The saturation field of a spin-(1, ½) Heisenberg strip with two sites, three triangles and one square per cell

Each cell n ∈ ℤ has spins aₙ and bₙ of lengths 1 and ½ (ħ = 1), and

H = H₀ − h Sᶻ_total, with H₀ = Σₙ [aₙ·bₙ + bₙ·aₙ₊₁ − aₙ·aₙ₊₁ − aₙ·bₙ₊₁ − bₙ·aₙ₊₂].

Bracket h_sat, the least h at which the polarized state is a ground state.

Bounds are rounded outwards (lower ones down, upper ones up), but values after ≈ are rounded to the nearest.

The polarized state has ⟨H₀⟩ = 2 × 1/2 − 1 − 2 × 1/2 = −1 per cell. A magnon (one spin lowered by a step) of momentum k costs an eigenvalue of h + T, where the Hermitian matrix T has

T_aa = 2 − 2 cos k, T_bb = 0, T_ab = √2 (0.5 + 0.5 e^(−ik) − 0.5 e^(ik) − 0.5 e^(−2ik)).

With u = cos k, det(h + T) = h² − 2uh + 2h − 4u³ + 4u² + 4u − 4. This is h² at k = 0 and h(h + 4) at k = π. Over all k, the largest root in h occurs at k ≈ 0.548π. Below it a magnon lowers the energy, so h_sat ≥ h₁ = (−40 + 28√7)/27 ≈ 1.26226.

For each spin let ν = s − Sᶻ and β = S⁺/√(2s). Then, summing the quadratic form over sites, H = const + β†(h + T)β + V, with

V = Σₙ [ν(aₙ)ν(bₙ) + ν(bₙ)ν(aₙ₊₁) − ν(aₙ)ν(aₙ₊₁) − ν(aₙ)ν(bₙ₊₁) − ν(bₙ)ν(aₙ₊₂) + (h + 2) ν(aₙ)(ν(aₙ) − 1)/2].

Magnons attract through ν(aₙ)ν(aₙ₊₁), ν(aₙ)ν(bₙ₊₁) and ν(bₙ)ν(aₙ₊₂), so h₁ might not suffice.

From above, H is the sum of the translates of

K = (1/2) (a₁·b₁ + a₂·b₂ + b₁·a₂ + b₂·a₃) − (1/2) (a₁·a₂ + a₂·a₃) − a₁·b₂ − b₁·a₃ − h[(1/3) (aᶻ₁ + aᶻ₂ + aᶻ₃) + (1/2) (bᶻ₁ + bᶻ₂)],

whose polarized state lies below all its states with 1, 2, 3 and 4 magnons beyond h ≈ 1.7062, 1.492, 1.088 and 0.857 respectively (no larger number needs more than the highest of these), so h_sat ≤ 1.707. Adding to K the best terms that cancel between translates gives 1.26227.

So 1.26226 ≤ h_sat ≤ 1.26227, which is within 0.00001 of h₁. The upper bound comes from K with the best terms added, by a separate certificate that is not printed.

With coupling g on aₙ·aₙ₊₁ + aₙ·bₙ₊₁ + bₙ·aₙ₊₂, the cluster a₁…b₃ confirms each h₁ as h_sat to 0.00001:

g | h₁ | reached at
−0.25 | (95 + 23√46)/108 ≈ 2.3240 | k ≈ 0.358π
−0.5 | (5 + 17√34)/54 ≈ 1.9283 | k ≈ 0.485π
−1.5 | (−55 + 13√26)/18 ≈ 0.6271 | k ≈ 0.570π